Free energy of the spin-½ XY antiferromagnet in a field on the quartz net at T = 3

The infinite quartz net has sites A, B and C in each cell (x,y,z). The bonds are A–B, A–B(−1,0,0), A–C(−1,0,−1), A–C(0,−1,−1), B–C, B–C(0,−1,0) and their translates, where a bare letter means cell 0. Each site has Pauli matrices X, Y, Z, and H is the sum of XᵢXⱼ + YᵢYⱼ over bonds and −Zᵢ over sites. Bound f = −T ln tr e^(−H/T) per site.

Bounds are rounded outwards (lower ones down, upper ones up). Gaps and their scale Δ come from the printed numbers, and Δ is rounded up.

Cover the lattice with copies of a tile of N sites. The product of their Gibbs states gives Nf ≤ −T ln tr e^(−H_tile/T) + ⟨cut bonds⟩ (Gibbs–Bogoliubov). For a lower bound, put bonds related by H's symmetries in one class, and divide each coupling in the tile by the share of its class that the tiles keep. H is then the mean of that tiling's symmetric images, and as f is concave in H, Nf is at least the scaled tile's free energy.

The tile 1 = A, 2 = B, 3 = C has these levels, with Sᶻ = ΣZᵢ/2.
Sᶻ = ±1/2: on ↑↑↓, ↑↓↑, ↓↑↑, [0, 2, 0; 2, 0, 2; 0, 2, 0] gives −2√2, 0, 2√2
Sᶻ = ±3/2: 0
These are without the field, which adds −2 Sᶻ.
The trace is e^(1.28) + e^(1) + e^(0.61) + e^(1/3) + e^(−1/3) + … ≈ 11.4433, and the cut bonds average zero, so f ≤ −2.4374. Scaling 1–2, 2–3 by 3 makes the trace e^(3.16) + e^(2.50) + e^(1) + e^(1/3) + e^(−1/3) + … ≈ 41.058, so f ≥ −3.7150.

The tile 1 = C(0,0,−1), 2 = B, 3 = C, 4 = A(1,0,0), 5 = A(0,1,0), 6 = B(0,1,0), repeated by (1,0,0), (0,2,0) and (0,1,1), has these levels.
Sᶻ = 0: −8, −4 (×4), −2 (×4), 0 (×2), 2 (×4), 4 (×4), 8
Sᶻ = ±1: −4√3, −2√3 (×4), 0 (×5), 2√3 (×4), 4√3
Sᶻ = ±2: on ↑↑↑↑↑↓, ↑↑↑↑↓↑, ↑↑↑↓↑↑, ↑↑↓↑↑↑, ↑↓↑↑↑↑, ↓↑↑↑↑↑, [0, 2, 0, 2, 0, 0; 2, 0, 0, 0, 0, 2; 0, 0, 0, 0, 2, 2; 2, 0, 0, 0, 2, 0; 0, 0, 2, 2, 0, 0; 0, 2, 2, 0, 0, 0] gives −4, −2 (×2), 2 (×2), 4
Sᶻ = ±3: 0
These are without the field, which adds −2 Sᶻ.
The trace is e^(2.98) + 2e^(8/3) + 3e^(2) + 4e^(1.82) + e^(1.64) + … ≈ 158.16, so f ≤ −2.5318. Scaling 2–3, 1–4, 2–4, 1–5, 3–6, 5–6 by 2 makes the trace e^(16/3) + e^(5.29) + e^(4) + e^(3.95) + 4e^(2.98) + … ≈ 744.2, so f ≥ −3.3062.

These are the bounds from the most compact tiles found, with times that leave out that search.
N | bonds kept | f ≥ | f ≤ | time
3 | 2 of 6 | −3.7150 | −2.4374 | 0.01 s
6 | 6 of 12 | −3.3062 | −2.5318 | 0.02 s
9 | 10 of 18 | −3.2043 | −2.5618 | 0.08 s
12 | 14 of 24 | −3.1555 | −2.5760 | 3 s

Now order the sites by z, then y, then x, then letter. Give each a shield, a few earlier sites, and let h be its bonds to earlier sites plus its field. By strong subadditivity, f is at least the mean over sites of ⟨h⟩ − T[S(site and shield) − S(shield)]. Each term alone is at least −T ln λmax(R), where R is e^(−h/T) traced over the site.
A has the earlier neighbours B(−1,0,0), C(−1,0,−1), C(0,−1,−1), and R has eigenvalues 2.321 (×2), 2.372 (×2), 2.789, 2.950, 3.887, 3.945. Its shield then grows by C(0,−1,0), C(0,0,−1).
B has the earlier neighbours A, C(0,−1,0), and R has eigenvalues 2.112, 2.547, 2.651, 3.086. Its shield then grows by C(0,0,−1), C(1,−1,−1), C(1,−1,0).
C has the earlier neighbour B, and R has eigenvalues 2.321, 2.372. Its shield then grows by C(1,−1,0), C(0,1,−1), C(−1,1,−1), C(0,0,−1).
So −ln(3.945 × 3.086 × 2.372) gives f ≥ −3.37. The Markov entropy decomposition instead minimizes that mean over density matrices that agree wherever their images under H's symmetries overlap, with shields grown to k sites. Its gap to the best tiling's f ≤ −2.5760 is given relative to Δ = 0.799, the most that the best lower bound lets f lie below −T ln 2.
k | unknown averages | f ≥ | gap/Δ | time
1 | 33 | −3.1095 | 67% | 0.3 s
2 | 39 | −3.0314 | 57% | 0.2 s
3 | 91 | −2.9643 | 49% | 0.4 s
4 | 373 | −2.9173 | 43% | 2 s
5 | 1381 | −2.8777 | 38% | 14 s

These are some uncertified averages in the density matrices that attain those bounds, with a dash where none of them holds the sites.
average | k = 1 | k = 2 | k = 5
⟨XX⟩ on A, B | −0.408 | −0.385 | −0.329
⟨Z⟩ on A | 0.198 | 0.206 | 0.219
⟨XX⟩ on B(−1,0,0), C(−1,0,−1) | 0.544 | 0.530 | 0.176
⟨XX⟩ on B(−1,0,0), C(0,−1,−1) | 0.536 | 0.383 | 0.254
⟨XX⟩ on C(−1,0,−1), C(0,−1,−1) | 0.536 | 0.299 | 0.164
⟨XX⟩ on B, C(1,−1,0) | – | −0.499 | −0.207

With translations as the only lattice symmetry, k = 3 gives −3.0110. For comparison, the high-temperature series −T ln 2 − (5/2)T⁻¹ + (53/12)T⁻³ is no bound. It is set beside the bounds on f here.
T | k = 3 ≥ | tiles ≤ | series
12 | −8.547 | −8.455 | −8.524
6 | −4.616 | −4.427 | −4.555
3 | −2.965 | −2.576 | −2.749
3/2 | −2.536 | −1.850 | −1.398
3/4 | −2.535 | −1.644 | 6.616